Handy–Bessis bounds for the well exp(2x) − 6 exp(x) + 0.5 exp(−x)

A particle on the whole line has H = p² + V, with V = exp(2x) − 6 exp(x) + 0.5 exp(−x) and ħ = 2m = 1. Bound the lowest level, E₀.

Bounds, including derived ones, are rounded outwards (lower ones down, upper ones up). Widths and widening factors come from the printed numbers.

In z = eˣ the potential is z² − 6z + 0.5z⁻¹, and a prime is d/dx = z d/dz. The lowest state has no node, so μₜ = ∫zᵗψ dx are the moments of a positive measure. For a test function h, (H − E)h = R with
  R = −h″ + (z² − 6z + 0.5z⁻¹ − E)h.
At E = E₀, ∫Rψ dx = 0. Taking h = zᵗ for any integer t gives
  μₜ₊₂ − 6μₜ₊₁ − [t² + E]μₜ + 0.5μₜ₋₁ = 0
With μ₀ = 1, in terms of E, μ₁ and μ₋₁,
  μ₂ = E + 6μ₁ − 0.5μ₋₁
  μ₋₂ = 12 − 2μ₁ + 2μ₋₁ + 2Eμ₋₁
  μ₃ = −0.5 + 6E + 37μ₁ + Eμ₁ − 3μ₋₁
  μ₋₃ = 94 + 24E − 16μ₁ − 4Eμ₁ + 28μ₋₁ + 20Eμ₋₁ + 4E²μ₋₁

Their Hankel matrix must be positive, also when weighted by z. Where that fails, some h has R > 0, which the integral above forbids at E₀. At E = −7.6,
  h = 200z³ − 3000z² + 13000z − 2300 − 2000z⁻¹ + 2000z⁻² + z⁻⁴
  h″ = 1800z³ − 12000z² + 13000z − 2000z⁻¹ + 8000z⁻² + 16z⁻⁴
  R = 200z⁵ − 4200z⁴ + 30720z³ − 91000z² + 96100z + 3020 − 26350z⁻¹ + 6201z⁻² + 994z⁻³ − 8.4z⁻⁴ + 0.5z⁻⁵
R is positive for z > 0, with minimum 320 at z ≈ 2.62. As h > 0 too, the local energy E + R/h exceeds E, and E₀ > −7.6 (Barta).
The table has the best bounds found as more moments are used, each with an exactly checked h. Diagonalization guides the search for E. The interval's width is relative to the first excitation energy, E₁ − E₀ ≈ 4.38.

moments | matrix size | E₀ | width | seconds
z⁻² to z² | 3 | ≥ −8.9 | — | 0.02
z⁻³ to z³ | 4 | ≥ −8.7 | — | 0.03
z⁻⁴ to z⁴ | 5 | ≥ −7.8 | — | 0.03
z⁻⁵ to z⁵ | 6 | [−7.5, 4.7] | 2.8 | 0.05
z⁻⁶ to z⁶ | 7 | [−7.5, −3.2] | 0.98 | 0.04
z⁻⁷ to z⁷ | 8 | [−6.45, −3.2] | 0.74 | 0.05
z⁻⁸ to z⁸ | 9 | [−6.43, −5.57] | 0.20 | 0.08
z⁻¹⁰ to z¹⁰ | 11 | [−6.24, −5.62] | 0.14 | 0.08
z⁻¹² to z¹² | 13 | [−6.09, −5.82] | 0.062 | 0.1
z⁻¹⁴ to z¹⁴ | 15 | [−6.018, −5.966] | 0.012 | 0.2
z⁻¹⁶ to z¹⁶ | 17 | [−6.0094, −5.998] | 0.0026 | 0.3

With moments from z⁻¹² to z¹²: leaving out the matrix weighted by z widens the interval to [−6.10, −5.69], by a factor of 1.5.

Let E* be the lowest level for V = exp(2x) − 3 exp(x) + 0.5 exp(−x). With test functions h,
  R = −h″ + (z² − 3z + 0.5z⁻¹ − E)h
  μₜ₊₂ − 3μₜ₊₁ − [t² + E]μₜ + 0.5μₜ₋₁ = 0
  μ₂ = E + 3μ₁ − 0.5μ₋₁
  μ₋₂ = 6 − 2μ₁ + 2μ₋₁ + 2Eμ₋₁
  μ₃ = −0.5 + 3E + 10μ₁ + Eμ₁ − 1.5μ₋₁
At E = −1.4,
  h = 3000z² − 30000z + 98000 − 20000z⁻¹ + 3000z⁻² + z⁻³
  h″ = 12000z² − 30000z − 20000z⁻¹ + 12000z⁻² + 9z⁻³
  R = 3000z⁴ − 39000z³ + 180200z² − 324500z + 185200 + 32001z⁻¹ − 17803z⁻² + 1492.4z⁻³ + 0.5z⁻⁴
R is positive for z > 0, with minimum 590 at z ≈ 1.64. Also h > 0, so E* > −1.4.
Moments from z⁻¹⁶ to z¹⁶ put E* in [−0.3417, −0.3347], and E* − E₀ in [5.6563, 5.6747].